Bound states of a tree with seven attractive vertices and three leads

The wires are AB, BC, BE, EG, HJ, IK, JL, JM, LN of length 1; FI of length 2; CD, EF, GH of length 3. Half-infinite leads start at C, H and M. A continuous ψ has the energy ∫ψ′² + Σαψ(vertex)², with α = −2 at F and I; α = −1 at A, G, H, M and N; α = 0 at B, C, D, E, J and K; α = 1 at L. Count the levels λ = −κ² below the continuum, and bound them.

Bounds on λ and κ are rounded outwards (lower ones down, upper ones up), and for the supersolution κ coth κℓ is rounded down and κ/sinh κℓ up. Percentages and factors come from the printed bounds, and are rounded up.

For given vertex values, named after the vertices, the least energy is approached with ψ linear on the wires and nearly constant on the leads:

3B² + 4C²/3 + D²/3 + 7E²/3 − 7F²/6 + G²/3 + H²/3 − I²/2 + 3J² + K² + 3L² − 2AB − 2BC − 2BE − 2CD/3 − 2EF/3 − 2EG − FI − 2GH/3 − 2HJ − 2IK − 2JL − 2JM − 2LN
= (1/3)(D − C)² + (C − B)² + (K − I)² − (3/2)(I + F/3)² − (F + E/3)² + 2(B − A/2 − E/2)² − (1/2)(A + E)² + (22/9)(E − 9G/22)² − (5/66)(G + 22H/5)² + (9/5)(H − 5J/9)² + (22/9)(J − 9L/22 − 9M/22)² − (9/22)(M + L)² + 3(L − N/3)² − (1/3)N².

With six negative squares, there are exactly six negative levels.

Cutting every wire at its midpoint lowers all levels, and forcing ψ = 0 at a vertex's neighbours raises the lowest. Either way, each attractive vertex is left at the centre of a star, whose κ solves one equation.

vertex | cut star | pinned star
A, N | κ[tanh(κ/2)] = 1, κ ≤ 1.544 | unbound: Σ1/ℓ = 1 ≥ 1
F | κ[tanh(κ) + tanh(3κ/2)] = 2, κ ≤ 1.142 | κ[coth(2κ) + coth(3κ)] = 2, κ ≥ 0.977
G | κ[tanh(κ/2) + tanh(3κ/2)] = 1, κ ≤ 0.816 | unbound: Σ1/ℓ = 4/3 ≥ 1
H | κ[1 + tanh(κ/2) + tanh(3κ/2)] = 1, κ ≤ 0.524 | unbound: Σ1/ℓ = 4/3 ≥ 1
I | κ[tanh(κ/2) + tanh(κ)] = 2, κ ≤ 1.362 | κ[coth(κ) + coth(2κ)] = 2, κ ≥ 0.742
M | κ[1 + tanh(κ/2)] = 1, κ ≤ 0.739 | unbound: Σ1/ℓ = 1 ≥ 1

So −2.39 ≤ λ₁ ≤ −0.954.

For given vertex values, the least energy plus κ²∫ψ² is a quadratic form. Its matrix Q has the diagonal α + κ×(leads) + Σκ coth κℓ and the off-diagonals −κ/sinh κℓ. At κ = 1.17, (κ coth κℓ, κ/sinh κℓ) is (1.419, 0.804) for ℓ = 1; (1.191, 0.228) for ℓ = 2; (1.172, 0.071) for ℓ = 3. Rounded down and applied to (2, 1, 1, 1, 1, 33, 1, 1, 51, 1, 29, 1, 1, 2), Q gives

A: 0.419×2 − 0.804×1 = 0.034
B: 4.257×1 − 0.804×(2 + 1 + 1) = 1.041
C: 3.761×1 − 0.804×1 − 0.071×1 = 2.886
D: 1.172×1 − 0.071×1 = 1.101
E: 4.010×1 − 0.804×(1 + 1) − 0.071×33 = 0.059
F: 0.363×33 − 0.071×1 − 0.228×51 = 0.28
G: 1.591×1 − 0.804×1 − 0.071×1 = 0.716
H: 2.761×1 − 0.071×1 − 0.804×1 = 1.886
I: 0.610×51 − 0.228×33 − 0.804×29 = 0.27
J: 4.257×1 − 0.804×(1 + 1 + 1) = 1.845
K: 1.419×29 − 0.804×51 = 0.147
L: 3.838×1 − 0.804×(1 + 2) = 1.426
M: 1.589×1 − 0.804×1 = 0.785
N: 0.419×2 − 0.804×1 = 0.034

Such a positive vector with no negative row (a supersolution) makes Q positive semidefinite, so λ₁ ≥ −1.3689. In general Q has one negative pivot for each level below −κ². Take the pivots from A to N.

At κ = 1.166 they are 0.417, 2.70, 3.51, 1.17, 3.75, 0.355, 1.41, 2.75, 0.458, 4.01, 0.0016, 3.67, 1.41, 0.240, and at 1.165 the negative one is K's −0.0086, so −1.3596 ≤ λ₁ ≤ −1.3572.
At κ = 0.882 they are 0.247, 0.594, 1.71, 0.882, 1.07, −0.189, 0.467, 1.99, 0.632, 3.35, 0.019, 3.26, 0.877, 0.0039, and at 0.881 the negative ones are F's −0.19 and K's −0.036, so −0.7780 ≤ λ₂ ≤ −0.7761.
At κ = 0.877 they are 0.244, 0.543, 1.57, 0.876, 0.613, −0.209, 0.020, 1.20, −5.59, 3.37, 1.37, 3.26, 0.872, 0.00035, and at 0.876 the negative ones are F's −0.22, G's −0.20 and N's −0.00044, so −0.7692 ≤ λ₃ ≤ −0.7673.
At κ = 0.861 they are 0.236, 0.374, 0.866, 0.851, −3.97, −0.207, 1.31, 1.95, 0.640, 3.31, 0.0084, 3.23, 0.841, −0.012, and at 0.86 the negative ones are E's −4.8, F's −0.21, K's −0.0041 and N's −0.013, so −0.7414 ≤ λ₄ ≤ −0.7396.
At κ = 0.431 they are 0.061, −12.2, 2.07, 0.470, 2.70, −0.905, 0.223, 0.700, −0.117, 1.88, 8.93, 2.61, −0.117, 0.0076, and at 0.43 the negative ones are B's −12, F's −0.91, I's −0.12, M's −0.12 and N's −0.0024, so −0.18577 ≤ λ₅ ≤ −0.18490.
At κ = 0.253 they are 0.021, −43.0, 1.69, 0.341, 2.46, −1.10, 0.032, −2.22, −0.201, 3.76, 5.56, 2.77, −0.029, 0.0012, and at 0.252 the negative ones are B's −43, F's −1.1, H's −2.3, I's −0.20, M's −0.032 and N's −0.026, so −0.06401 ≤ λ₆ ≤ −0.06350.

Against those upper bounds, κ² of the deepest cut stars overstates the binding energies by at most 76%, a factor of 3.1, a factor of 2.5, 77%, a factor of 3.7 and a factor of 8.7, and the supersolution, with κ set just above the numerical ground state's, overstates the first by at most 0.87%.

With R the inverse of the zero-energy form's matrix, changing one α by −1/Rᵥᵥ makes that form singular, and a level passes through zero.

vertex | α | Rᵥᵥ | the count becomes
A | −1 | −2 | 5 for α ≥ −1/2
B | 0 | 0 | 6 for every α
C | 0 | 1 | 7 for α < −1
D | 0 | 4 | 7 for α < −1/4
E | 0 | 0 | 6 for every α
F | −2 | −1 | 5 for α ≥ −1
G | −1 | −22/9 | 5 for α ≥ −13/22 ≈ −0.591
H | −1 | 5/9 | 7 for α < −14/5
I | −2 | −7/9 | 5 for α ≥ −5/7 ≈ −0.714
J | 0 | 0 | 6 for every α
K | 0 | 2/9 | 7 for α < −9/2
L | 1 | 0 | 6 for every α
M | −1 | −22/9 | 5 for α ≥ −13/22 ≈ −0.591
N | −1 | −3 | 5 for α ≥ −2/3